8 to 63 fermions held together by an exponential well in two dimensions

N identical fermions move in the two-dimensional continuum at zero total momentum, with H = Σpᵢ²/2m + Σv(rᵢⱼ) over all pairs and v(r) = −12 exp(−r). Units are ħ = m = 1. They have three spin states. Bound the bottom E of the spectrum when these hold 3 + 3 + 2, 4 + 4 + 3, 9 + 9 + 8 or 21 + 21 + 21 particles.

Bounds are rounded outwards (lower ones down, upper ones up), with each boson energy in the summary rounded up. Gaps come from the printed numbers.

Pairs. At zero total momentum H is the sum over pairs of ap² + v with a = 2/N (Hall–Post), so an even pair is above that operator's lowest even level, and an odd pair above its lowest odd one (0 if there is none). Even pairs outnumber odd ones by at most Σ(column − row) over the Young diagram whose columns are the spin populations.
Stars. H is also half the sum, over each choice of a central particle, of the others moving independently around it in ap² + v with a = 1/(N − 1) (Lévy-Leblond). They must fill its levels by Pauli's rule. Let Fₙ be the sum of the lowest n states; labels such as 1p count the levels within a partial wave. A spin state with n particles then contributes [(N − n)Fₙ + nFₙ₋₁]/2.
Upper bounds come from determinants of oscillator orbitals, the lowest being exp(−r²/2s), filled in the order x, y, xx, xy, …. With Q quanta, their internal kinetic energy is (Q + (N − 1))/2s, and their potential energy is a sum of Talmi integrals Iₖ, the means of v in the densities r²ᵏ exp(−r²/2s). As v is concave in r², any tangent α + λr² lies above it, and that solvable problem bounds E from the same side (envelope theory).

N = 3 + 3 + 2. At a = 1/4 the even and odd levels are at least −7.041 and −4.397. The diagram gives 0, so at least 14 of the 28 pairs are odd, and E ≥ 14 × (−7.041) + 14 × (−4.397) ≥ −160.2. At a = 1/7 the lowest states are at or above −7.778 (1s) and −5.429 (1p ×2), so E ≥ 5 F₃ + 6 F₂ + F₁ = 5 × (−18.636) + 6 × (−13.207) + 1 × (−7.778) ≥ −180.2. The determinant has Q = 5 and ⟨H⟩ = 6/s + 12I₀ + 12I₁ + 4I₂. At s = 0.12, I₀, I₁, … ≈ −7.967, −6.428, −5.467, so ⟨H⟩ ≈ 50.0 − 194.6 and E ≤ −144.6. The tangent at r = 0.608 has α ≈ −8.519 and λ ≈ 5.373, so E ≤ 28α + 12√(16λ) ≤ −127.2.

N = 4 + 4 + 3. At a = 2/11 the even and odd levels are at least −7.472 and −4.995. The diagram gives −5, so at least 30 of the 55 pairs are odd, and E ≥ 25 × (−7.472) + 30 × (−4.995) ≥ −336.7. At a = 1/10 the lowest states are at or above −8.198 (1s), −6.038 (1p ×2) and −4.821 (2s), so E ≥ 7 F₄ + 8 F₃ + 1.5 F₂ = 7 × (−25.095) + 8 × (−20.274) + 1.5 × (−14.236) ≥ −359.3. The determinant has Q = 10 and ⟨H⟩ = 10/s + (1257/64)I₀ + (403/16)I₁ + (75/32)I₂ + (99/16)I₃ + (105/64)I₄. At s = 0.102, I₀, I₁, … ≈ −8.2118, −6.7366, −5.8019, −5.1216, −4.5917, so ⟨H⟩ ≈ 98.04 − 383.78 and E ≤ −285.7. The tangent at r = 0.605 has α ≈ −8.535 and λ ≈ 5.416, so E ≤ 55α + 20√(22λ) ≤ −251.1.

N = 9 + 9 + 8. At a = 1/13 the even and odd levels are at least −8.485 and −6.460. The diagram gives −75, so at least 200 of the 325 pairs are odd, and E ≥ 125 × (−8.485) + 200 × (−6.460) ≥ −2353. At a = 1/25 the lowest states are at or above −9.118 (1s), −7.410 (1p ×2), −6.377 (2s), −6.102 (1d ×2), −5.343 (2p ×2) and −5.027 (1f ×2), so E ≥ 17 F₉ + 18 F₈ + 4 F₇ = 17 × (−58.232) + 18 × (−53.205) + 4 × (−47.862) ≥ −2140. The determinant has Q = 48 and ⟨H⟩ = 36.5/s + ⟨V⟩. At s = 0.0643, ⟨H⟩ ≈ 568 − 2313 and E ≤ −1745. The tangent at r = 0.58 has α ≈ −8.667 and λ ≈ 5.792, so E ≤ 325α + 73√(52λ) ≤ −1549.

N = 21 + 21 + 21. At a = 2/63 the even and odd levels are at least −9.316 and −7.713. The diagram gives −567, so at least 1260 of the 1953 pairs are odd, and E ≥ 693 × (−9.316) + 1260 × (−7.713) ≥ −16175. At a = 1/62 the lowest states are at or above −9.827 (1s), −8.502 (1p ×2), −7.664 (2s), −7.462 (1d ×2), −6.816 (2p ×2), −6.584 (1f ×2), −6.182 (3s), −6.057 (2d ×2), −5.820 (1g ×2), −5.539 (3p ×2), −5.376 (2f ×2) and −5.141 (1h ×2), so E ≥ 63 F₂₁ + 31.5 F₂₀ = 63 × (−138.267) + 31.5 × (−133.126) ≥ −12905. The determinant has Q = 210 and ⟨H⟩ = 136/s + ⟨V⟩. At s = 0.0404, ⟨H⟩ ≈ 3366.3 − 14114.0 and E ≤ −10747. The tangent at r = 0.564 has α ≈ −8.7524 and λ ≈ 6.0524, so E ≤ 1953α + 272√(126λ) ≤ −9582.

Summary. The first bound puts every pair in the even level. The gap is between the best lower bound and the upper one, relative to the size of the lower bound.
N | no Pauli rule | parity | stars | upper bound | gap
3 + 3 + 2 | −197.2 | −160.2 | −180.2 | −144.6 | 9.7% (parity)
4 + 4 + 3 | −411.0 | −336.7 | −359.3 | −285.7 | 15% (parity)
9 + 9 + 8 | −2758 | −2353 | −2140 | −1745 | 18% (stars)
21 + 21 + 21 | −18195 | −16175 | −12905 | −10747 | 17% (stars)
Subtracting the energy of a Gaussian state of as many bosons proves that antisymmetry costs at least −160.2 + 196.1 = 35.9 for N = 8, −336.7 + 409.2 = 72.5 for N = 11, −2140 + 2750 = 610 for N = 26 and −12905 + 18165 = 5260 for N = 63.